An exciton in a dielectric quantum well

Both carriers lie in the midplane of a slab of width L = 4, with 7/3 times its surroundings' permittivity, so v = 1/r + 2Σ 0.4ⁿ/√(r² + 16n²) over n ≥ 1. In excitonic units the relative motion in the continuum plane has H = −½∇² + V, with V = −v. Enclose E, the second level with angular momentum m = 0.

Bounds are rounded outwards (lower ones down, upper ones up), and coefficients so as to lower each tangent and raise the parabola. Gaps and percentages come from the printed numbers.

Near 0, v ≈ 1/r + 0.2554, and far out v ≈ (7/3)/r − (1120/27)/r³. Since V ≥ −(7/3)/r, the Coulomb level with one node, n = 3/2, gives E ≥ −(7/3)²/(2·1.5²) = −98/81. V is convex in 1/r, so it lies above its tangent at r = 2.1, −0.1899 − 1.087/r. Hence E ≥ −0.1899 − 1.087²/(2·1.5²) ≥ −0.4525. V is concave in r², so it lies below the parabola −0.4638 + 0.003906r² that touches at r = 5.8. Its frequency is ω = √0.007812, so E ≤ −0.4638 + 3ω ≤ −0.1986.

Some values, each from the unrounded v:
r | r·v | V | tangent | parabola
0.09 | 1.02 | −11.4 | −12.3 | −0.464
0.3 | 1.08 | −3.59 | −3.81 | −0.463
0.8 | 1.20 | −1.50 | −1.55 | −0.461
2 | 1.47 | −0.733 | −0.733 | −0.448
3 | 1.64 | −0.546 | −0.552 | −0.429
5 | 1.87 | −0.373 | −0.407 | −0.366
8 | 2.05 | −0.256 | −0.326 | −0.214
20 | 2.25 | −0.113 | −0.244 | 1.10

Temple's E ≥ ⟨H⟩ − variance/(ρ − ⟨H⟩) needs a floor ρ under all but two levels of m = 0. The tangent at r = 4.5, with n = 5/2, gives −0.0982 − 1.379²/(2·2.5²) ≥ −0.2504. That is used as ρ.

Lehmann's and Ritz's bounds from (1 + (α − 2)r)exp(−αr), with a geometric sequence of α chosen afresh in each row. The moments (uncertified) are Ritz's, and the variance is that of the mixture with the highest Temple bound. Gaps are relative to the binding at the best upper bound.
functions | first α | ratio | ⟨r⟩ | ⟨v⟩ | variance | lower | upper | gap/binding | seconds, given the α
2 | 0.75 | 1.5 | 3.24 | 0.697 | 8.6e-5 | −0.42900 | −0.42850 | 0.0012 | 0.1
3 | 0.88 | 1.2 | 3.15 | 0.708 | 1.2e-5 | −0.428800 | −0.428753 | 1.1e-4 | 0.02
4 | 0.7 | 1.2 | 3.16 | 0.708 | 1.3e-7 | −0.42876925 | −0.42876853 | 1.7e-6 | 0.03
6 | 0.7 | 1.2 | 3.16 | 0.708 | 1.4e-9 | −0.4287686807 | −0.4287686752 | 1.3e-8 | 0.03

So −0.4287686807 ≤ E ≤ −0.4287686752. Half of the variance comes from r < 5.2 with two functions, and from r < 10 with 6. Relative to the binding energy, the earlier lower bounds fall short of the best upper one by 182% (Coulomb) and 5.5% (tangent).

Varying L:
L | tangent | parabola | lower | upper
1.4 | −0.705 | −0.26 | −0.60469 | −0.60468
2.8 | −0.528 | −0.2223 | −0.48516 | −0.48515
4 | −0.4525 | −0.1986 | −0.42877 | −0.42876
5.6 | −0.3942 | −0.1756 | −0.38195 | −0.38194
11.2 | −0.3125 | −0.1317 | −0.30964 | −0.30963